Moment bounds for a linear bridge between two e_g¹ ions

The cluster has five orbitals and four electrons, with model parameters in eV:
- ions A and B: orbitals z² and x²−y² at ε = −1, with x²−y² raised by 0.5; U = 8, J = 1
- ligand L: orbital z at ε = −4; U = 4
Each atom has Σ εᵢnᵢ + U Σ nᵢ↑nᵢ↓, plus Kanamori's (U − 5J/2)nᵢnⱼ − 2J Sᵢ·Sⱼ + J(c†ᵢ↑c†ᵢ↓cⱼ↓cⱼ↑ + h.c.) for each pair of its orbitals. The hopping −t Σσ (c†ᵢσ cⱼσ + h.c.) has t = 0.8 for A(z²)–L(z) and B(z²)–L(z).

E(S) is this finite model's lowest energy with total spin S, measured from −6 eV, the rounded minimum without hopping. Do high-degree operators on single atoms or bilinears between atoms give the better lower bound?

Bounds are rounded outwards (lower ones down, upper ones up, after a tiny safety margin that can shift even round values). Gaps and percentages come from the printed numbers, and those marked ≤ are rounded up.

Writing n(s) for n electrons with spin s, the interacting atoms have these lowest energies at and near their fillings:
- A and B: 0(0) at 0; 1(1/2) at −1; 2(0) at 5.382; 2(1) at 3.5
- L: 0(0) at 0; 1(1/2) at −4; 2(0) at −4

Without hopping, a lowest state has 1(1/2) on A, 2(0) on L and 1(1/2) on B, at −1 − 4 − 1. With it, numerical eigenvectors give E(0) ≤ −0.18942, E(1) ≤ −0.18133 and E(2) ≤ 4.5001. For certified lower bounds we minimize ⟨H⟩ over symmetric moments that make ⟨X†Y⟩ positive semidefinite for X and Y in one list for the whole cluster, in a state annihilated by Σnᵢ − 4, by the total Sᶻ − S and S⁺, and by operators that lead to an impossible sector. The list always has 1, c, c† and the bilinears within each atom.

One route adds the bilinears between atoms, which gives the D, Q and G conditions. The other makes each interacting atom's density matrix positive, and adds the spin-½ parts of its cubic operators c†cc and quintic ones c†c†ccc, with adjoints, in which just one orbital, a hopping one, appears an odd number of times. For example, with A's orbitals numbered in order, the commutator of c₁↑ with that atom's energy is −c₁↑ + 8n₁↓c₁↑ + 5n₂↑c₁↑ + 6n₂↓c₁↑ − S⁻₂c₁↓ + c†₁↓c₂↓c₂↑. Spin dressing adds Sᶻc↑ + S⁻c↓, with an ion's spin and another atom's hopping electron.

constraints | moments for each S | seconds | E(0) ≥ | E(1) ≥ | gap/|E(0)|
atomic density matrices | 29, 52 | 0.1 | −0.537 | −0.285 | 183%
those + cubic | 52, 98 | 0.2 | −0.2648 | −0.18138 | 40%
those + cubic + quintic | 90, 174 | 0.5 | −0.2522 | −0.18138 | 33%
DQG | 44, 91 | 0.2 | −0.18969 | −0.18134 | 0.14%
DQG + atomic density matrices | 47, 96 | 0.2 | −0.18969 | −0.18134 | 0.14%
both routes | 99, 200 | 0.6 | −0.18958 | −0.18134 | 0.084%
both + spin dressing | 120, 248 | 0.7 | −0.18944 | −0.18134 | ≤0.02%

For the singlet, which hopping takes down to −0.189 eV, DQG ends within 0.27 meV, while the atomic route leaves 62.78 meV. The trial states put the triplet 8.09 meV above the singlet, and the table proves at least 8.08 meV. These are some uncertified optimal moments for S = 0, each rounded on its own, where a hop is Σσ (c†c + h.c.).

mean of | first row | with cubic | DQG | last row | trial state, symmetrized
electrons in A(z²) | 1.000 | 1.003 | 1.013 | 1.014 | 1.014
electrons in A(x²−y²) | 0.053 | 0.023 | 0.001 | 0.001 | 0.0005
electrons in L(z) | 1.893 | 1.947 | 1.972 | 1.972 | 1.972
spin squared on A | 0.817 | 0.764 | 0.739 | 0.739 | 0.739
hop A(z²)–L(z) | 0.635 | 0.347 | 0.241 | 0.241 | 0.241
spin product of A and B | −0.777 | −0.744 | −0.729 | −0.729 | −0.729

Scaling every hopping changes the comparison as follows.

S | factor | E(S) ≤ | with cubic | gap | DQG | gap
0 | 0.25 | −0.011649 | −0.0158 | 36% | −0.011654 | ≤0.05%
0 | 0.5 | −0.046756 | −0.0636 | 36% | −0.046784 | 0.060%
0 | 2 | −0.8191 | −1.216 | 48% | −0.8608 | 5.1%
0 | 4 | −4.2727 | −4.679 | 9.5% | −4.3355 | 1.5%
1 | 0.25 | −0.011616 | −0.011618 | ≤0.02% | −0.011617 | ≤0.01%
1 | 0.5 | −0.046230 | −0.046234 | ≤0.01% | −0.046231 | ≤0.01%
1 | 2 | −0.8448 | −0.9373 | 11% | −0.8600 | 1.8%
1 | 4 | −4.2643 | −4.3208 | 1.3% | −4.2665 | 0.052%